¹⁰⁶Zr in the d5/2–s1/2–d3/2–g7/2 shell model with a Gaussian force, spin 0

¹⁰⁶Zr is modelled as 16 neutrons outside an inert ⁹⁰Zr core, in the finite basis of the orbits 1d5/2, 2s1/2, 1d3/2 and 0g7/2 at ε = 0, 1.2, 2 and 2.2 MeV. They interact only through the force v exp(−r₁₂²/(0.6 b)²), for oscillator orbitals of length b, with v = −48 MeV in spin singlets and −12 MeV in triplets. Bound E, the lowest of the 28 levels with spin I = 0.

Bounds are rounded outwards (lower ones down, upper ones up). Gaps come from the printed numbers, and each set of other percentages is rounded to sum to 100%, counting any unlisted rest.

Some diagonal elements of the interaction V, in MeV:
s1/2–s1/2, J = 0: −0.86
s1/2–d3/2, J = 1, 2: −0.07, −0.31
s1/2–g7/2, J = 3, 4: −0.05, −0.20
d3/2–d3/2, J = 0, 2: −0.66, −0.18
d3/2–g7/2, J = 2…5: −0.44, −0.06, −0.15, −0.05
g7/2–g7/2, J = 0, 2, 4, 6: −1.10, −0.36, −0.18, −0.11
Between J = 0 pairs in d5/2, s1/2, d3/2, g7/2, V ≈ [−0.95, −0.32, −0.69, −0.41; −0.32, −0.86, −0.26, −0.21; −0.69, −0.26, −0.66, −0.38; −0.41, −0.21, −0.38, −1.10].

Average over all determinants of (d5/2)⁶ (s1/2)² (d3/2)⁴ (g7/2)⁴. Pair counts times means of the unrounded V are 15·(−0.2624) for d5/2–d5/2, 12·(−0.2246) for d5/2–s1/2, 24·(−0.2609) for d5/2–d3/2, 24·(−0.1602) for d5/2–g7/2, 1·(−0.8575) for s1/2–s1/2, 8·(−0.2246) for s1/2–d3/2, 8·(−0.1323) for s1/2–g7/2, 6·(−0.2633) for d3/2–d3/2, 16·(−0.1432) for d3/2–g7/2 and 6·(−0.2128) for g7/2–g7/2. With Σε = 19.2, this centroid, taken without regard to spin, is −6.40.

H is the sum over 120 pairs of V + (ε₁ + ε₂)/15, whose lowest eigenvalues are at least −1.920 (J = 0), −1.012 (J = 2), −0.621 (J = 4), −0.538 (J = 0), −0.473 (J = 0), −0.237 (J = 6), −0.224 (J = 2), −0.173 (J = 4), −0.152 (J = 2) and −0.011 (J = 4). So E ≥ 120·(−1.920) ≥ −230.40. By Yang's bound one pair state holds at most 16·6/(2·20) = 12/5 pairs, so filling the multiplets gives E ≥ (12/5)·(−1.920) + 12·(−1.012) + (108/5)·(−0.621) + (12/5)·(−0.538) + (12/5)·(−0.473) + (156/5)·(−0.237) + 12·(−0.224) + (108/5)·(−0.173) + 12·(−0.152) + (12/5)·(−0.011) ≥ −48.27.

Minimizing ⟨H⟩ over two-body density matrices that obey necessary conditions gives a lower bound. Coupled to good angular momentum, the matrix has 94 entries, with ⟨I²⟩ = 0. D, Q and G require ⟨O†O⟩ ≥ 0 for O = aa, a†a† and a†a, and T1 and T2 require ⟨O†O + OO†⟩ ≥ 0 for a†a†a† and a†a†a, in blocks labelled by the rank of O. Where a row's optimum clearly violates a block not yet imposed, one is named.
conditions | blocks, largest size | E ≥ | gap | violated eigenvalue | time
D | 7, 8 | −150.7719 | 10157% | G(1): −26 | 30 ms
DQ | 14, 8 | −10.5448 | 194% | G(3): −0.40 | 40 ms
DG | 15, 13 | −7.9243 | 8.3% | Q(0): −0.12 | 0.1 s
DQG | 22, 13 | −7.8239 | 1.2% | T2(3/2): −0.0040 | 90 ms
+T1 | 31, 28 | −7.8239 | 1.2% | T2(3/2): −0.0040 | 0.3 s
+T2 | 41, 89 | −7.8089 | 0.099% | – | 3 s
From above, seniority 0 (9 states, 7 ms) gives −7.8037 and diagonalization (565 states, 90 ms) gives −7.8075. So −7.8089 ≤ E ≤ −7.8075 MeV, with the lower bound from the +T2 row, whose own certificate isn't printed. Gaps to that upper bound are shares of 1.4075 MeV, the trial state's gain below the centroid.

Of DQG's 8 G blocks, these matter most. Listed, from unrounded values, are the lowest eigenvalue at the DQ optimum, the MeV lost if the block is dropped, its squares' value in the trial state, and the main transitions in its leading square (where that is well determined).
block | eigenvalue | loss | value | transitions
(5) | −0.25 | 0.20 | <0.001 | 60% g7/2→g7/2, 34% g7/2→d3/2
(1) | −0.39 | 0.081 | <0.001 | –
(3) | −0.40 | 0.051 | 0.001 | 28% d5/2→d5/2, 26% s1/2→d5/2, 19% d3/2→d5/2
(2) | −0.29 | 0.017 | 0.001 | 45% g7/2→d3/2, 26% g7/2→d5/2, 12% d3/2→s1/2

The orbits' occupations (uncertified), and the number of pairs in the fullest J = 0 state:
optimum | d5/2 | s1/2 | d3/2 | g7/2 | pairs
DQ | 5.73 | 1.78 | 3.21 | 5.28 | 4.23
DQG | 5.97 | 1.98 | 3.85 | 4.20 | 1.70
+T1 | 5.97 | 1.98 | 3.85 | 4.20 | 1.70
+T2 | 5.97 | 1.98 | 3.85 | 4.20 | 1.70
seniority 0 | 5.97 | 1.98 | 3.84 | 4.20 | 1.71
diagonalization | 5.97 | 1.98 | 3.85 | 4.20 | 1.71

With ⟨H⟩ ≤ −7.8 added, the last rung proves that the lowest state has, on average, 5.94 to 5.99 nucleons in d5/2, 1.95 to 2.00 in s1/2, 3.77 to 3.92 in d3/2 and 4.12 to 4.29 in g7/2. So d3/2 holds at least 0.08 fewer than the 4 of simple filling.